Bazley's bounds for two particles in a three-dimensional trap, with inverse-quartic repulsion

Two particles in ℝ³ have H = ½(p₁² + p₂² + r₁² + r₂²) + V in oscillator units, with V = 8/r⁴ at distance r. E is the lowest level with relative angular momentum 1 (as for polarized fermions) and an unexcited centre of mass.

Bounds are rounded outwards (lower ones down, upper ones up). Gaps and other percentages come from the printed numbers.

Write the state as f(r) times the free r exp(−r²/4). On f, H = 4 + K + V, and means ⟨…⟩ have the weight r⁴ exp(−r²/2). Here Krᵏ = k rᵏ − k(k + 3) rᵏ⁻², so Kr² = −10 + 2r². ⟨Krᵏ⟩ = 0 gives ⟨r⁻⁴⟩ = 1/3, ⟨r⁻²⟩ = 1/3, ⟨r²⟩ = 5, ⟨r⁴⟩ = 35, ⟨r⁶⟩ = 315 and ⟨r⁸⟩ = 3465.

K has eigenfunctions f₀ = 1 and f₁ = 1 − (1/5)r², at 0 and 2, and ⟨f₁²⟩ = ⟨1 − (2/5)r² + (1/25)r⁴⟩ = 1 − 2 + 7/5 = 2/5. If P projects on the first n, Schwarz's inequality gives Bazley's V ≥ P(PV⁻¹P)⁻¹P. K plus this smaller operator is an n × n matrix with all other levels untouched, so its levels are lower bounds. V⁻¹ = r⁴/8 needs
⟨f₀|r⁴|f₀⟩ = ⟨r⁴⟩ = 35
⟨f₀|r⁴|f₁⟩ = ⟨r⁴ − (1/5)r⁶⟩ = 35 − 63 = −28
⟨f₁|r⁴|f₁⟩ = ⟨r⁴ − (2/5)r⁶ + (1/25)r⁸⟩ = 35 − 126 + 693/5 = 238/5.
Normalized, V⁻¹ ≈ [[4.375, −5.534], [−5.534, 14.88]], which is inverted before rounding.
n = 1 gives the level 8/35 ≈ 0.229 < 2, so E − 4 ≥ 0.228.
For n = 2, inverting and adding K gives [[0.432, 0.161], [0.161, 2.127]], with lowest eigenvalue 1.2795 − √(0.8475² + 0.161²) ≈ 0.417 < 4, so E − 4 ≥ 0.416.

From above, ⟨1/r⁴ − (1/5)/r²⟩ = 1/3 − 1/15 = 4/15 and ⟨1/r⁴ − (2/5)/r² + 1/25⟩ = 1/3 − 2/15 + 1/25 = 6/25 give the Ritz matrix [[2.6667, 3.3731], [3.3731, 6.8000]], with lowest eigenvalue 4.73335 − √(2.06665² + 3.3731²) ≈ 0.777. Here are the bounds on E − 4, with gaps relative to V's shift of this level, about 0.670.
n | lower | upper | gap
1 | 0.228 | 2.667 | 364%
2 | 0.416 | 0.778 | 54%
4 | 0.594 | 0.682 | 13%
8 | 0.661 | 0.672 | 1.6%
16 | 0.6699 | 0.6713 | 0.21%
32 | 0.67005 | 0.67033 | 0.042%
The last step divides the gap by 0.21/0.042 ≈ 5.0, and 63% of the rest is the lower bound's, measured from the middle of the final enclosure. Inner projections and Rayleigh–Ritz on 24 powers of r, odd ones included (0.24 s), give 0.67022609 ≤ E − 4 ≤ 0.67022654. Altogether 4.67022609 ≤ E ≤ 4.67022654.